What an optimal P, Q and G certificate looks like: 1-azabutadiene with its C2–C3–N–H9 dihedral at 80°, in def2-SVP

1-azabutadiene (C₃H₅N, SMILES C=CC=N, with its heavy atoms numbered from the left), turned about its C3–N bond so that the dihedral C2–C3–N–H9 is 80° (from 0°). Its nuclei are fixed at these points, in Å:
C1 −0.204 0.158 −1.779
C2 −0.293 −0.361 −0.56
C3 0.212 0.317 0.628
N 0.174 −0.091 1.82
H5 −0.581 −0.353 −2.649
H6 0.254 1.119 −1.947
H7 −0.755 −1.328 −0.4
H8 0.674 1.287 0.465
H9 0.899 −0.769 2.058
We keep 22 electrons in 77 localized RHF/def2-SVP orbitals, and freeze 8 core electrons. Filled in Hartree–Fock: 1 = σ(C1–C2), 2 = π(C1–C2), 3 = σ(C1–H5), 4 = σ(C1–H6), 5 = σ(C2–C3), 6 = σ(C2–H7), 7 = σ(C3–N), 8 = sp(C3) − sp(N), 9 = σ(C3–H8), 10 = sp(N), 11 = σ(N–H9). Empty: 12 = σ*(C1–C2), 13 = π*(C1–C2), 14 = σ*(C1–H5), 15 = σ*(C1–H6), 16 = σ*(C2–C3), 17 = σ*(C2–H7), 18 = σ*(C3–N), 19 = π*(C3–N), 20 = σ*(C3–H8), 21 = σ*(N–H9). Outer (empty, and beyond the valence shells): 22–30 = s, px, py, pz, dxy, dyz, dz², dxz, dx²−y² on C1; 31–39 = s, px, py, pz, dxy, dyz, dz², dxz, dx²−y² on C2; 40–48 = s, px, py, pz, dxy, dyz, dz², dxz, dx²−y² on C3; 49–57 = s, px, py, pz, dxy, dyz, dz², dxz, dx²−y² on N; 58–61 = s, px, py, pz on H5; 62–65 = s, px, py, pz on H6; 66–69 = s, px, py, pz on H7; 70–73 = s, px, py, pz on H8; 74–77 = s, px, py, pz on H9.

H is the Hamiltonian in these orbitals, defined by its integrals rounded to doubles, and E₀ is its lowest singlet energy, in this finite basis and not the continuum. Energies are in millihartree, measured from the Hartree–Fock energy, rounded to −170.71680 hartree. Hartree–Fock means the solution that our iterations reach, which need not be the lowest. Bounds are proved, rounding errors included, and other numbers are only computed. The bounds are rounded outwards, and the windows between them come from the printed numbers. A solve can stop short of its optimum, usually by under 0.1 millihartree, so two solves of the same program can differ slightly.

A lower bound L comes from a semidefinite program that writes H − L as a sum of squares, plus terms that vanish at this electron number and spin. The P, Q and G conditions supply the squares O†O in which O is a sum of terms a_p a_q (P), of terms a†_p a†_q (Q), or of terms a†_p a_q and a constant (G).

An upper bound comes from a trial state, for which we try two or more choices of orbitals and starting point, suggested by a rough solve of a larger program that also has squares of cubic operators, and keep the most promising. Apart from the bound, we compute the state's second-order perturbation correction, from a random sample of its terms if there are too many to sum.

A selected-CI trial state of about 1 million determinants in localized orbitals gives E₀ ≤ −564.4, and second-order perturbation theory would lower its energy by 46.1. P, Q and G give E₀ ≥ −826.4, so the window between the bounds is 262.0 wide.

Each condition splits into blocks by the spin of O. Singlet P has the terms b(p,q) = (a_p↑ a_q↓ + a_q↑ a_p↓)/√2 and b(p,p) = a_p↑ a_p↓, and singlet Q has their adjoints. Singlet G has e(p,q) = (a†_p↑ a_q↑ + a†_p↓ a_q↓)/√2. For a triplet block we show one spin component, which carries the weight of all three. Every term of G has its Hartree–Fock mean subtracted. A block's weight is the sum of its squared coefficients, its rank counts its orthogonal squares that weigh over 1 millihartree, and its slack is the mean of its squares in the trial state. The slacks add up to the window, apart from rounding. A spin multiplet of squares counts once in the rank, and in full in the weight.
block | rank | weight | slack
singlet P | 2187 | 140000 | 38.92
triplet P | 1875 | 300000 | 27.08
singlet Q | 29 | 2100 | 10.86
triplet Q | 3 | 100 | 0.78
singlet G | 701 | 150000 | 146.60
triplet G | 407 | 74000 | 37.69

Let Z be a block's Gram matrix, so that its squares sum to Σ Z_AB A†B over its terms A and B. A term's weight is Z_AA. Completing the square on A splits off Z_AA O†O, with O = Σ_B (Z_AB/Z_AA) B. The bound is tight only if O nearly annihilates the ground state. If Hartree–Fock dominates that state, O is built mostly of terms that annihilate Hartree–Fock, and uses the other terms X to cancel what correlation leaves. If X is nearly orthogonal to the rest of those, its best coefficient is about −Σ_B c_B ⟨X†B⟩/⟨X†X⟩, where the c_B are the coefficients of the terms that annihilate Hartree–Fock. Below, means are in the trial state, in thousandths.

Singlet P. Here are some of its heaviest terms.
term | orbitals | weight
b(72,72) | outer py(H8) | 550
b(68,68) | outer py(H7) | 540
b(61,61) | outer pz(H5) | 530
b(69,69) | outer pz(H7) | 520
b(73,73) | outer pz(H8) | 520
b(60,60) | outer py(H5) | 510
b(75,75) | outer px(H9) | 510
b(65,65) | outer pz(H6) | 500

Complete the square on b(72,72). The largest term of O that doesn't annihilate Hartree–Fock is X = b(9,9), for σ(C3–H8), with ⟨X†X⟩ = 981. The largest that do are these.
term B | orbitals | coefficient | ⟨B†B⟩ | ⟨X†B⟩
b(72,72) | outer py(H8) | 1.00 | 0.21 | −14
b(70,20) | outer s(H8) and σ*(C3–H8) | 0.27 | 0.11 | −9
b(20,20) | σ*(C3–H8) | 0.24 | 5.8 | −72
b(72,20) | outer py(H8) and σ*(C3–H8) | −0.23 | 0.037 | 3
b(71,71) | outer px(H8) | 0.21 | 0.40 | −19
b(73,73) | outer pz(H8) | 0.20 | 0.40 | −19
b(70,70) | outer s(H8) | 0.20 | 0.32 | −16
These suggest −(−1.00·14 − 0.27·9 − 0.24·72 − 0.23·3 − 0.21·19 − 0.20·19 − 0.20·16)/981 = 0.046 for the coefficient of X, and the certificate has 0.068.
With only the terms that annihilate Hartree–Fock, ⟨O†O⟩ would be 2.8. With all its terms it is 0.43.

Complete the square on b(73,73). The largest term of O that doesn't annihilate Hartree–Fock is X = b(9,9), for σ(C3–H8), with ⟨X†X⟩ = 981. The largest that do are these.
term B | orbitals | coefficient | ⟨B†B⟩ | ⟨X†B⟩
b(73,73) | outer pz(H8) | 1.00 | 0.40 | −19
b(71,71) | outer px(H8) | 0.24 | 0.40 | −19
b(70,20) | outer s(H8) and σ*(C3–H8) | 0.23 | 0.11 | −9
b(20,20) | σ*(C3–H8) | 0.22 | 5.8 | −72
b(72,72) | outer py(H8) | 0.21 | 0.21 | −14
b(70,9) | outer s(H8) and σ(C3–H8) | −0.20 | 0.41 | 4
b(20,9) | σ*(C3–H8) and σ(C3–H8) | −0.18 | 5.0 | −2
These suggest −(−1.00·19 − 0.24·19 − 0.23·9 − 0.22·72 − 0.21·14 − 0.20·4 + 0.18·2)/981 = 0.046 for the coefficient of X, and the certificate has 0.072.
With only the terms that annihilate Hartree–Fock, ⟨O†O⟩ would be 3.2. With all its terms it is 0.49.

Triplet P. Here are some of its heaviest terms.
term | orbitals | weight
a64↑ a4↑ | outer py(H6) and σ(C1–H6) | 2700
a68↑ a6↑ | outer py(H7) and σ(C2–H7) | 2600
a72↑ a9↑ | outer py(H8) and σ(C3–H8) | 2600
a61↑ a3↑ | outer pz(H5) and σ(C1–H5) | 2500
a60↑ a3↑ | outer py(H5) and σ(C1–H5) | 2200
a63↑ a4↑ | outer px(H6) and σ(C1–H6) | 2100
a71↑ a9↑ | outer px(H8) and σ(C3–H8) | 2100
a59↑ a3↑ | outer px(H5) and σ(C1–H5) | 2100

Complete the square on a64↑ a4↑. Its largest terms are these.
term B | orbitals | coefficient | ⟨B†B⟩
a64↑ a4↑ | outer py(H6) and σ(C1–H6) | 1.00 | 0.036
a63↑ a4↑ | outer px(H6) and σ(C1–H6) | 0.13 | 0.071
a26↑ a4↑ | outer dxy(C1) and σ(C1–H6) | 0.11 | 0.62
a15↑ a4↑ | σ*(C1–H6) and σ(C1–H6) | 0.11 | 1.4
a64↑ a62↑ | outer py(H6) and outer s(H6) | −0.09 | 0.0011
a62↑ a4↑ | outer s(H6) and σ(C1–H6) | 0.08 | 0.057
a64↑ a3↑ | outer py(H6) and σ(C1–H5) | −0.07 | 0.43
With only the terms that annihilate Hartree–Fock, ⟨O†O⟩ would be 0.01. With all its terms it is 0.01.

Complete the square on a72↑ a9↑. Its largest terms are these.
term B | orbitals | coefficient | ⟨B†B⟩
a72↑ a9↑ | outer py(H8) and σ(C3–H8) | 1.00 | 0.050
a71↑ a9↑ | outer px(H8) and σ(C3–H8) | 0.12 | 0.071
a72↑ a70↑ | outer py(H8) and outer s(H8) | −0.12 | 0.0013
a44↑ a9↑ | outer dxy(C3) and σ(C3–H8) | 0.10 | 0.56
a20↑ a9↑ | σ*(C3–H8) and σ(C3–H8) | 0.10 | 2.2
a72↑ a20↑ | outer py(H8) and σ*(C3–H8) | −0.08 | 0.016
With only the terms that annihilate Hartree–Fock, ⟨O†O⟩ would be 0.02. With all its terms it is 0.02.

Singlet Q. Here are some of its heaviest terms.
term | orbitals | weight
b(3,3)† | σ(C1–H5) | 180
b(6,6)† | σ(C2–H7) | 170
b(1,1)† | σ(C1–C2) | 170
b(9,9)† | σ(C3–H8) | 150
b(7,7)† | σ(C3–N) | 150
b(5,5)† | σ(C2–C3) | 130
b(10,10)† | sp(N) | 120
b(11,11)† | σ(N–H9) | 120

Complete the square on b(3,3)†. The largest term of O that doesn't annihilate Hartree–Fock is X = b(14,14)†, for σ*(C1–H5), with ⟨X†X⟩ = 988. The largest that do are these.
term B | orbitals | coefficient | ⟨B†B⟩ | ⟨X†B⟩
b(3,3)† | σ(C1–H5) | 1.00 | 9.6 | −73
b(4,4)† | σ(C1–H6) | 0.09 | 9.6 | −8
b(1,1)† | σ(C1–C2) | 0.07 | 4.7 | −6
b(2,2)† | π(C1–C2) | 0.06 | 24.7 | −3
b(3,1)† | σ(C1–H5) and σ(C1–C2) | 0.06 | 1.0 | 4
b(13,2)† | π*(C1–C2) and π(C1–C2) | 0.05 | 18.9 | 0
b(15,4)† | σ*(C1–H6) and σ(C1–H6) | 0.04 | 9.8 | 0
These suggest −(−1.00·73 − 0.09·8 − 0.07·6 − 0.06·3 + 0.06·4)/988 = 0.075 for the coefficient of X, and the certificate has 0.095.
With only the terms that annihilate Hartree–Fock, ⟨O†O⟩ would be 10.9. With all its terms it is 4.3.

Triplet Q. Here are some of its heaviest terms.
term | orbitals | weight
a†19↑ a†8↑ | π*(C3–N) and sp(C3) − sp(N) | 26
a†19↑ a†11↑ | π*(C3–N) and σ(N–H9) | 16
a†10↑ a†8↑ | sp(N) and sp(C3) − sp(N) | 13

Complete the square on a†19↑ a†8↑. The largest term of O that doesn't annihilate Hartree–Fock is X = a†19↑ a†13↑, for π*(C3–N) and π*(C1–C2), with ⟨X†X⟩ = 935. The largest that do are these.
term B | orbitals | coefficient | ⟨B†B⟩ | ⟨X†B⟩
a†19↑ a†8↑ | π*(C3–N) and sp(C3) − sp(N) | 1.00 | 12.3 | 7
a†19↑ a†11↑ | π*(C3–N) and σ(N–H9) | 0.77 | 13.4 | 1
a†18↑ a†7↑ | σ*(C3–N) and σ(C3–N) | 0.55 | 5.4 | 0
a†16↑ a†5↑ | σ*(C2–C3) and σ(C2–C3) | −0.37 | 7.4 | 0
a†19↑ a†10↑ | π*(C3–N) and sp(N) | −0.32 | 12.8 | 1
a†20↑ a†9↑ | σ*(C3–H8) and σ(C3–H8) | 0.28 | 7.1 | 0
a†19↑ a†7↑ | π*(C3–N) and σ(C3–N) | −0.28 | 9.6 | −1
These suggest −(1.00·7 + 0.77·1 − 0.32·1 + 0.28·1)/935 = −0.008 for the coefficient of X, and the certificate has −0.043.
With only the terms that annihilate Hartree–Fock, ⟨O†O⟩ would be 22.5. With all its terms it is 24.0.

Singlet G. Here are some of its heaviest terms.
term | orbitals | weight
e(4,64) | outer py(H6) → σ(C1–H6) | 1400
e(6,68) | outer py(H7) → σ(C2–H7) | 1300
e(9,72) | outer py(H8) → σ(C3–H8) | 1300
e(3,61) | outer pz(H5) → σ(C1–H5) | 1200
e(3,60) | outer py(H5) → σ(C1–H5) | 1100
e(9,71) | outer px(H8) → σ(C3–H8) | 1100
e(6,67) | outer px(H7) → σ(C2–H7) | 1100
e(11,76) | outer py(H9) → σ(N–H9) | 1100

Complete the square on e(4,64). The largest term of O that doesn't annihilate Hartree–Fock is X = e(64,4), for σ(C1–H6) → outer py(H6), with ⟨X†X⟩ = 986. The largest that do are these.
term B | orbitals | coefficient | ⟨B†B⟩ | ⟨X†B⟩
e(4,64) | outer py(H6) → σ(C1–H6) | 1.00 | 0.48 | −14
e(4,15) | σ*(C1–H6) → σ(C1–H6) | 0.14 | 8.8 | 2
e(4,62) | outer s(H6) → σ(C1–H6) | 0.13 | 0.91 | −7
e(62,64) | outer py(H6) → outer s(H6) | −0.12 | 0.50 | 0
e(4,63) | outer px(H6) → σ(C1–H6) | 0.11 | 0.68 | 3
e(64,64) | outer py(H6) | −0.08 | 0.65 | 3
These suggest −(−1.00·14 + 0.14·2 − 0.13·7 + 0.11·3 − 0.08·3)/986 = 0.015 for the coefficient of X, and the certificate has 0.018.
With only the terms that annihilate Hartree–Fock, ⟨O†O⟩ would be 0.96. With all its terms it is 0.24.

Complete the square on e(3,61). The largest term of O that doesn't annihilate Hartree–Fock is X = e(61,3), for σ(C1–H5) → outer pz(H5), with ⟨X†X⟩ = 986. The largest that do are these.
term B | orbitals | coefficient | ⟨B†B⟩ | ⟨X†B⟩
e(3,61) | outer pz(H5) → σ(C1–H5) | 1.00 | 0.50 | −14
e(3,14) | σ*(C1–H5) → σ(C1–H5) | −0.15 | 8.7 | −2
e(3,58) | outer s(H5) → σ(C1–H5) | −0.14 | 0.91 | 6
e(58,61) | outer pz(H5) → outer s(H5) | −0.13 | 0.53 | 0
e(3,60) | outer py(H5) → σ(C1–H5) | 0.13 | 0.63 | 2
e(4,61) | outer pz(H5) → σ(C1–H6) | −0.12 | 0.033 | 1
e(3,59) | outer px(H5) → σ(C1–H5) | 0.09 | 0.69 | 2
e(2,59) | outer px(H5) → π(C1–C2) | 0.09 | 0.18 | −2
These suggest −(−1.00·14 + 0.15·2 − 0.14·6 + 0.13·2 − 0.12·1 + 0.09·2 − 0.09·2)/986 = 0.015 for the coefficient of X, and the certificate has 0.019.
With only the terms that annihilate Hartree–Fock, ⟨O†O⟩ would be 1.0. With all its terms it is 0.26.

Triplet G. Here are some of its heaviest terms.
term | orbitals | weight
a†3↓ a61↑ | outer pz(H5) → σ(C1–H5) | 1300
a†9↓ a72↑ | outer py(H8) → σ(C3–H8) | 1200
a†3↓ a60↑ | outer py(H5) → σ(C1–H5) | 1100
a†4↓ a65↑ | outer pz(H6) → σ(C1–H6) | 1100
a†4↓ a63↑ | outer px(H6) → σ(C1–H6) | 1000
a†3↓ a59↑ | outer px(H5) → σ(C1–H5) | 1000
a†6↓ a67↑ | outer px(H7) → σ(C2–H7) | 1000
a†11↓ a75↑ | outer px(H9) → σ(N–H9) | 1000

Complete the square on a†3↓ a61↑. The largest term of O that doesn't annihilate Hartree–Fock is X = a†61↓ a3↑, for σ(C1–H5) → outer pz(H5), with ⟨X†X⟩ = 986. The largest that do are these.
term B | orbitals | coefficient | ⟨B†B⟩ | ⟨X†B⟩
a†3↓ a61↑ | outer pz(H5) → σ(C1–H5) | 1.00 | 0.39 | 14
a†4↓ a61↑ | outer pz(H5) → σ(C1–H6) | −0.13 | 0.017 | −1
a†3↓ a24↑ | outer py(C1) → σ(C1–H5) | 0.10 | 0.22 | 0
a†3↓ a60↑ | outer py(H5) → σ(C1–H5) | 0.09 | 0.52 | −2
a†1↓ a27↑ | outer dyz(C1) → σ(C1–C2) | 0.08 | 0.25 | 0
a†3↓ a59↑ | outer px(H5) → σ(C1–H5) | 0.08 | 0.58 | −2
a†3↓ a31↑ | outer s(C2) → σ(C1–H5) | 0.07 | 0.022 | 0
a†14↓ a61↑ | outer pz(H5) → σ*(C1–H5) | 0.07 | 0.47 | 0
These suggest −(1.00·14 + 0.13·1 − 0.09·2 − 0.08·2)/986 = −0.014 for the coefficient of X, and the certificate has −0.017.
With only the terms that annihilate Hartree–Fock, ⟨O†O⟩ would be 0.34. With all its terms it is 0.07.

Complete the square on a†3↓ a59↑. The largest term of O that doesn't annihilate Hartree–Fock is X = a†59↓ a3↑, for σ(C1–H5) → outer px(H5), with ⟨X†X⟩ = 986. The largest that do are these.
term B | orbitals | coefficient | ⟨B†B⟩ | ⟨X†B⟩
a†3↓ a59↑ | outer px(H5) → σ(C1–H5) | 1.00 | 0.58 | 19
a†3↓ a61↑ | outer pz(H5) → σ(C1–H5) | 0.10 | 0.39 | −2
a†14↓ a59↑ | outer px(H5) → σ*(C1–H5) | 0.08 | 0.68 | 0
a†3↓ a60↑ | outer py(H5) → σ(C1–H5) | 0.08 | 0.52 | −1
a†3↓ a23↑ | outer px(C1) → σ(C1–H5) | −0.07 | 0.29 | 2
a†4↓ a59↑ | outer px(H5) → σ(C1–H6) | −0.07 | 0.023 | −1
a†3↓ a25↑ | outer pz(C1) → σ(C1–H5) | 0.06 | 0.27 | 0
These suggest −(1.00·19 − 0.10·2 − 0.08·1 − 0.07·2 + 0.07·1)/986 = −0.019 for the coefficient of X, and the certificate has −0.022.
With only the terms that annihilate Hartree–Fock, ⟨O†O⟩ would be 0.51. With all its terms it is 0.10.